Casimir bounds for a Heisenberg magnet on an open chain of seven sites

Site i has spin sᵢ and spin vector Sᵢ (ħ = 1). Enclose the lowest eigenvalue E₀ of
  (a) H = S₁·S₂ + S₂·S₃ + S₃·S₄ + S₄·S₅ + S₅·S₆ + S₆·S₇, with spin 3/2 on sites 1 and 7; 1/2 on sites 2, 3, 4, 5 and 6
  (b) H = 3S₁·S₂ + 2S₂·S₃ + 4S₃·S₄ + 4S₄·S₅ + 2S₅·S₆ + 3S₆·S₇, with spin 1/2 on sites 1, 2, 4, 6 and 7; 5/2 on sites 3 and 5
  (c) H = S₁·S₂ + S₂·S₃ + S₃·S₄ + S₄·S₅ + S₅·S₆ + S₆·S₇, with spin 1/2 on sites 1, 3, 4, 5 and 7; 1 on sites 2 and 6

Bounds are rounded outwards (lower ones down, upper ones up). Percentages come from the rounded numbers as printed.

(a) Giving each term its own lowest eigenvalue, E₀ ≥ −11/2. Larger blocks can do better, and the addition of angular momenta solves some of them.

If the spins of two groups of sites add up to p ≥ q, the scalar product of their spin vectors is at least −q(p + 1). Allowing stars (a site with some of its neighbours), write H as the sum of the left sides in
  S₂·(S₁ + S₃) ≥ −(1/2)·3 = −3/2
  S₄·(S₃ + S₅) ≥ −(1/2)·2 = −1
  S₆·(S₅ + S₇) ≥ −3/2
So E₀ ≥ −4.

For an upper bound, take the state with
  S₁ and S₂ coupled to spin 1 up, with scalar product −5/4 and ⟨S₁ᶻ⟩ = 5/4, ⟨S₂ᶻ⟩ = −1/4
  S₄ and S₃ + S₅ (spin 1) coupled to spin 1/2 up, with scalar product −1 and ⟨S₃ᶻ⟩ = ⟨S₅ᶻ⟩ = 1/3, ⟨S₄ᶻ⟩ = −1/6
  S₆ and S₇ coupled to spin 1 up, with scalar product −5/4 and ⟨S₆ᶻ⟩ = −1/4, ⟨S₇ᶻ⟩ = 5/4
The moments follow from a rule: if spins p and q are coupled to total spin S with Sᶻ = S, the first has the mean z component [S(S+1) + p(p+1) − q(q+1)]/(2S + 2). In a group of sites at its largest spin p, Sᵢ acts as sᵢ/p times the group's spin, and an inner bond gives sᵢsⱼ. A bond between separate factors of the state gives ⟨Sᵢᶻ⟩⟨Sⱼᶻ⟩. This gives ⟨H⟩ = −5/4 + (−1/4)·(1/3) − 1/2 − 1/2 + (1/3)·(−1/4) − 5/4 = −11/3 ≤ −3.6666.

Hence −4 ≤ E₀ ≤ −3.6666, a gap of 9.1% of the trial energy's depth below the spectrum's mean (at 0). Numerically (uncertified) E₀ ≈ −3.8670, so the upper bound has 60% of the slack.

(b) Term by term, E₀ ≥ −51/2.

Allowing stars, write H as the sum of the left sides in
  S₁·S₂ ≥ −(1/2)·(3/2) = −3/4
  S₆·S₇ ≥ −3/4
  2S₂·(S₁ + S₃) ≥ −2·(1/2)·4 = −4
  4S₄·(S₃ + S₅) ≥ −4·(1/2)·6 = −12
  2S₆·(S₅ + S₇) ≥ −4
The shared terms add up: 1 + 2 = 3 for S₁·S₂, S₆·S₇. So E₀ ≥ −43/2 = −21.5.

For an upper bound, take the state with
  S₃ + S₅ (spin 5) and S₂ + S₄ + S₆ (spin 3/2) coupled to spin 7/2 up, with scalar product −9 and ⟨S₂ᶻ⟩ = ⟨S₄ᶻ⟩ = ⟨S₆ᶻ⟩ = −7/18, ⟨S₃ᶻ⟩ = ⟨S₅ᶻ⟩ = 7/3
  S₁ᶻ = S₇ᶻ = 1/2
This gives ⟨H⟩ = 3·(1/2)·(−7/18) + 2·(−3/2) + 4·(−3/2) + 4·(−3/2) + 2·(−3/2) + 3·(−7/18)·(1/2) = −115/6 ≤ −19.1666.

Hence −21.5 ≤ E₀ ≤ −19.1666, a gap of 12% of the trial energy's depth below the spectrum's mean (at 0). Numerically E₀ ≈ −20.5724, so the upper bound has 60% of the slack.

(c) Term by term, E₀ ≥ −11/2.

Allowing stars, write H as the sum of the left sides in
  S₁·S₂ ≥ −1
  S₆·S₇ ≥ −1
  S₃·(S₂ + S₄) ≥ −(1/2)·(5/2) = −5/4
  S₅·(S₄ + S₆) ≥ −5/4
So E₀ ≥ −9/2 = −4.5.

For an upper bound, take the state with
  S₁ + S₃ (spin 1) and S₂ + S₄ (spin 3/2) coupled to spin 1/2 up, with scalar product −5/2 and ⟨S₁ᶻ⟩ = ⟨S₃ᶻ⟩ = −1/6, ⟨S₂ᶻ⟩ = 5/9, ⟨S₄ᶻ⟩ = 5/18
  S₅ + S₇ (spin 1) and S₆ coupled to spin 0, with scalar product −2
This gives ⟨H⟩ = −5/6 − 5/6 − 5/12 − 1 − 1 = −49/12 ≤ −4.0833.

Hence −4.5 ≤ E₀ ≤ −4.0833, a gap of 10% of the trial energy's depth below the spectrum's mean (at 0). Numerically E₀ ≈ −4.3590, so the upper bound has 66% of the slack.